An electron and a repulsive charge in a disc with a magnetic field: Temple and Lehmann bounds

In effective atomic units, H = ½(−i∇ + A)² + 1/r acts in the 2D continuum region r < 1, with ψ = 0 at r = 1. The vector potential A_φ = 4r describes a uniform field B = 8. States go as e^(imφ). Enclose E, the lowest level with m = −1. Levels are counted within that sector.

Bounds, including intermediate ones, are rounded outwards (lower ones down, upper ones up). Gaps and percentages come from the printed numbers.

If E < ρ ≤ E₂, the second level, then (H − E)(H − ρ) ≥ 0. That gives Temple's E ≥ ⟨H⟩ − variance/(ρ − ⟨H⟩) whenever ⟨H⟩ < ρ. Here ½(m/r + A_φ)² = 0.5/r² − 4 + 8r². Since 1/r − 4 + 8r² ≥ −0.221, and the second level without it is at least 24.6, E₂ ≥ 24.37. Rounding down, take ρ = 24.

Put r = x and write the radial function as r f(x). On 0 < x < 1,
  Hf = [−x f″ − 3f′ + (2 − 8x + 16x³)f]/(2x).
The measure is x³ dx, and f needs f(1) = 0. The first three basis functions are
  f₁ = 1 − x,  Hf₁ = (5/2)/x − 5 + 4x + 8x² − 8x³
  f₂ = x − x²,  Hf₂ = −(3/2)/x + 5 − 5x + 4x² + 8x³ − 8x⁴
  f₃ = x² − x³,  Hf₃ = −4 + (17/2)x − 5x² + 4x³ + 8x⁴ − 8x⁵
i, j | ⟨fᵢ, fⱼ⟩ | ⟨fᵢ, Hfⱼ⟩ | ⟨Hfᵢ, Hfⱼ⟩
1, 1 | 1/60 | 39/280 | 3673/2520
1, 2 | 1/105 | 43/504 | 1777/1540
2, 2 | 1/168 | 167/2520 | 12919/9240
1, 3 | 1/168 | 73/1260 | 19799/18480
2, 3 | 1/252 | 1427/27720 | 13489/9360
3, 3 | 1/360 | 269/6160 | 72658/45045

Alone, f₁ has ⟨H⟩ = 117/14 ≈ 8.36 and variance 17.61. Subtracting 17.61/15.64 ≈ 1.13 gives E ≥ 7.23.
The 2×2 secular equation 54ε² − 1959ε + 12392 = 0 has roots 8.1621 and 28.116 (rounded up), so E ≤ 8.1621. Lehmann's vector, which maximizes the Temple bound, is near
  f = 2f₁ − f₂ = 2 − 3x + x²,
  Hf = (13/2)/x − 15 + 13x + 12x² − 24x³ + 8x⁴,
with ⟨H⟩ = 237/29 ≈ 8.172 and variance 8.891. Subtracting 8.891/15.83 ≈ 0.562 gives E ≥ 7.610.
The 3×3 secular equation 726ε³ − 70950ε² + 1762313ε − 9958890 = 0 has roots 8.0386, 27.393 and 62.296 (rounded up), so E ≤ 8.0386. Lehmann's vector is near
  f = f₁ + 2f₂ − 2f₃ = 1 + x − 4x² + 2x³,
  Hf = −(1/2)/x + 13 − 23x + 26x² − 32x⁴ + 16x⁵,
with ⟨H⟩ = 7671/946 ≈ 8.1089 and variance 1.736. Subtracting 1.736/15.89 ≈ 0.1093 gives E ≥ 7.999.

More polynomials close the gap, which is given relative to Δ = E₂ − E ≈ 17.9:
functions | Ritz upper | Temple with Ritz's vector | Lehmann lower | gap/Δ | seconds
1 | 8.4 | 7.2 | 7.2 | 0.067 | 0.001
2 | 8.17 | 7.59 | 7.61 | 0.031 | 0.002
3 | 8.039 | 7.910 | 8.001 | 0.0021 | 0.003
4 | 8.0280 | 8.0190 | 8.0229 | 2.8e-4 | 0.004
6 | 8.027376 | 8.027356 | 8.027364 | 6.7e-7 | 0.009
8 | 8.0273751319 | 8.0273751129 | 8.0273751232 | 4.9e-10 | 0.01

The lower bound that each floor gives, with three functions (the last is min Hψ/ψ for a polynomial with one node):
floor | ρ | Lehmann
potential's minimum | 24.37 | 8.0042
local energy | 25.9 | 8.0146
At ρ = 24, raising the lower bound from 8.001 to 8.0273751232 closes 69% of the 3-function gap.

Local-energy bounds on the lowest level at five values of m:
m | lower | upper
1 | 16.027 | 16.028
0 | 7.965 | 7.966
−1 | 8.027 | 8.028
−2 | 10.143 | 10.144
−3 | 13.598 | 13.599
So E lies above the lowest level of m = 0, and below every level of m = 1, −2 and −3.